Hydrogen in a hard sphere with a field gradient, an electric field and a magnetic field

In atomic units and without spin, H = ½(p + A)² − 1/r + 0.9(2z² − x² − y²) + 2z, with A = (−y, x, 0), in the continuum ball r < 2, with ψ = 0 at its wall. Enclose E, the lowest level with L_z = 0. Levels are counted within that sector.

Bounds are rounded outwards (lower ones and floors down, upper ones up). Gaps come from the printed numbers.

Split off U = 0.9(2z² − x² − y²) + 2z + 0.5(x² + y²), which is at least −3.6 − 4 = −7.6 in the ball. The rest, including L_z, separates, and local energies bound its first levels:
level | orbital | at least | with U = −7.6
1 | 1s | −0.126 | −7.726
2 | 2p | 1.576 | −6.024
3 | 3d | 3.327 | −4.273
4 | 2s | 3.327 | −4.273
5 | 4f | 5.342 | −2.258
6 | 3p | 6.269 | −1.331
7 | 5g | 7.646 | 0.046
8 | 4d | 9.314 | 1.714
9 | 3s | 9.314 | 1.714
10 | 6h | 10.245 | 2.645
11 | 5f | 12.631 | 5.031

Try f = (2 − r)Y(0, 0), where Y(ℓ, m) are normalized spherical harmonics with Condon–Shortley signs.
  (2z² − x² − y²)Y(0, 0) = r²[(2√5/5)Y(2, 0)], and ⟨r²⟩ = 8/7.
  zY(0, 0) = r[(√3/3)Y(1, 0)], and ⟨r⟩ = 1.
  (x² + y²)Y(0, 0) = r²[(2/3)Y(0, 0) − (2√5/15)Y(2, 0)], and ⟨r²⟩ = 8/7.
With ⟨½p²⟩ = 5/4 and ⟨1/r⟩ = 5/4, E ≤ 1.25 − 1.25 + 8/21 ≤ 0.381, and the variance is 3.368. Temple's bound E ≥ ⟨H⟩ − variance/(ρ − ⟨H⟩) needs a floor ρ under level 2 but above ⟨H⟩, and −6.024 is too low.

To raise it, replace U by sU − 7.6(1 − s), so that every level rises with s. A floor ρ for one level then stays valid at larger s. There, each negative root of (H − ρ)v = μ(H − ρ)²v in a basis gives a floor ρ + 1/μ for one of the levels below (Lehmann). With 105 polynomials, and each s chosen beforehand from their Ritz values:
s | floor used | new floors, from level 1 | seconds, given the matrices
0.25 | 5.031 for level 11 | −5.795, −3.854, −2.426, −1.915, −0.056, 0.910, 2.297, 3.568, 4.061, 4.927 | 0.005
0.3 | 4.927 for level 10 | −5.417, −3.431, −2.061, −1.447, 0.372, 1.364, 2.742, 3.939, 4.533 | 0.005
0.35 | 4.533 for level 9 | −5.040, −3.011, −1.697, −0.981, 0.797, 1.820, 3.184, 4.310 | 0.005
0.45 | 4.310 for level 8 | −4.292, −2.180, −0.974, −0.056, 1.636, 2.735, 4.060 | 0.006
0.55 | 4.060 for level 7 | −3.550, −1.359, −0.254, 0.860, 2.461, 3.653 | 0.005
0.65 | 3.653 for level 6 | −2.813, −0.546, 0.462, 1.765, 3.275 | 0.006
0.8 | 3.275 for level 5 | −1.714, 0.660, 1.531, 3.102 | 0.004
1 | 3.102 for level 4 | −0.260, 2.250, 2.947 | 0.004
With ρ = 2.250 as the floor for level 2, the single function f gives about 0.3810 − 3.368/1.869, so E ≥ −1.5. Three orthogonal functions, each normalized, do better:
function | row of H | row of H² | coefficient
(2 − r)Y(0, 0) | 0.381, 0.913, 1.234 | 3.513, 6.918, 6.486 | 5
(2 − r)(r − 1)Y(0, 0) | 0.913, 3.944, 0.816 | 6.918, 27.942, 10.334 | −1
r(2 − r)Y(1, 0) | 1.234, 0.816, 3.283 | 6.486, 10.334, 20.149 | −1
That mixture has ⟨H⟩ ≈ −3.086/27 ≈ −0.114, ⟨H²⟩ ≈ 22.544/27 ≈ 0.835 and variance 0.822, so −0.47 ≤ E ≤ −0.11.

Lehmann's lower bound is Temple's for the best mixture. Here it and Ritz's upper bound use polynomials in r, x, y and z that vanish at the wall, and Δ ≈ 2.51 is the distance to level 2.
degree | functions | Lehmann from 2.250 | Ritz | gap/Δ | seconds, given the matrices
1 | 1 | −1.5 | 0.4 | 0.76 | 0.003
2 | 3 | −0.46 | −0.16 | 0.12 | 0.005
3 | 6 | −0.291 | −0.236 | 0.022 | 0.004
4 | 10 | −0.275 | −0.255 | 0.0080 | 0.004
5 | 15 | −0.2609 | −0.2588 | 8.4e-4 | 0.004
7 | 28 | −0.259284 | −0.259236 | 1.9e-5 | 0.004
9 | 45 | −0.25924086 | −0.25924007 | 3.1e-7 | 0.005
The first floor, −6.024, is below E itself.

The best function has ⟨2z² − x² − y²⟩ ≈ −0.0862 (f has 0), ⟨z⟩ ≈ −0.307 (f has 0) and ⟨x² + y²⟩ ≈ 0.670 (f has 0.762), and its largest weights are 0.88645 on Y(0, 0), 0.10355 on Y(1, 0), 0.00687 on Y(2, 0), 0.00309 on Y(3, 0) and 3.1e-5 on Y(5, 0) (uncertified).

Scaling the applied fields:
factor | steps in s | level 2's floor before | after | lower | upper
0.1 | 1 | 0.816 | 1.670 | −0.13038 | −0.13037
0.3 | 3 | −0.704 | 1.827 | −0.16107 | −0.16106
0.7 | 5 | −3.744 | 2.073 | −0.23367 | −0.23366
1 | 8 | −6.024 | 2.250 | −0.25925 | −0.25924
At factor 1.3 no bound was found.